Temple and Schur bounds for Cr₄ as a three-armed star

All 4 sites are Cr³⁺ (s = 3/2). H = Σ J Sᵢ·Sⱼ over 3 bonds (model values, cm⁻¹):
J = 10 on 1–3, 1–4
J = 9 on 1–2
Bound E(S), the lowest energy of total spin S, and find the ground state's spin.

Bounds are rounded outwards (lower ones down, upper ones up), and the terms of Schur's sum are rounded up. Errors and differences come from the printed numbers.

With S(…) summing spins, H is H₀ = 10 S₁·S(2,3,4) plus V = −S₁·S₂. If S(2,4) and S(2,3,4) have spins a and b, H₀ has Kambe's levels ε = −5 b(b+1) + 5 S(S+1) − 18.75. Also −S₁·S₂ ≥ −(3/2)×(3/2) = −2.25.

By Weyl, a sector's nth level is at least its nth ε − 2.25; ρ is this bound for n = 2. Its first Kambe state has ⟨H⟩ = η ≥ E, where each bond of V adds J × projection factors × the dot product of the groups it joins. V's squared elements w to other states follow from 6j symbols, and only nonzero ones are listed. Temple gives E ≥ η − Σw/(ρ − η) if η < ρ. The Schur complement gives E ≥ L if L < ρ and Σ w/(ε − 2.25 − L) ≤ η − L.

S = 3, 10 multiplets: (a, b) = (3, 9/2) at ε = −82.5, (2, 7/2) at −37.5, (3, 7/2) at −37.5, (1, 5/2) at −2.5, …
  η = −82.5 − 1×(1/3)×(−33/4) = −79.75, and ρ = −39.75.
  To (2, 7/2) at −37.5: w = 15/16 = 0.9375
  To (3, 7/2) at −37.5: w = 5/16 = 0.3125
  Temple: E ≥ −79.75 − 1.25/40 ≥ −79.7813.
  Schur: L = −79.7813 works, as 0.9375/40.0313 + 0.3125/40.0313 ≤ 0.0234192 + 0.0078064 = 0.0312256 ≤ 0.0313.

S = 2, 11 multiplets: (a, b) = (2, 7/2) at ε = −67.5, (3, 7/2) at −67.5, (1, 5/2) at −32.5, (2, 5/2) at −32.5, …
  η = −67.5 − 1×(2/7)×(−27/4) = −459/7, between −65.57143 and −65.57142. The lowest ε is degenerate, so Weyl's E ≥ −69.75 stands.

Diagonalization certifies −79.778984 ≤ E(3) ≤ −79.778983. Errors from that upper end, relative to η − E ≈ −79.75 + 79.778983 = 0.028983, with Schur and Ritz keeping the lowest Kambe states exactly:
  Weyl: ≥ −84.75 (17151%)
  Temple: ≥ −79.7813 (8.0%)
  1 state: ≥ −79.7813 (8.0%), ≤ −79.75 (100%)
  3 states: ≥ −79.778985 (<0.01%), ≤ −79.778954 (0.10%)
With the true second level, about −36.6790, in place of ρ, Temple's formula would give −79.75 − 1.25/43.071 ≈ −79.779022, an error of 0.13%.

For other spins Weyl gives E(1) ≥ −54.75 from (1, 5/2), E(4) ≥ −44.75 from (3, 9/2), E(0) ≥ −39.75 from (0, 3/2), and no less for the rest. So S = 3 is lowest, by between −69.75 + 79.778983 = 10.028983 and −65.57142 + 79.778984 = 14.207564 cm⁻¹.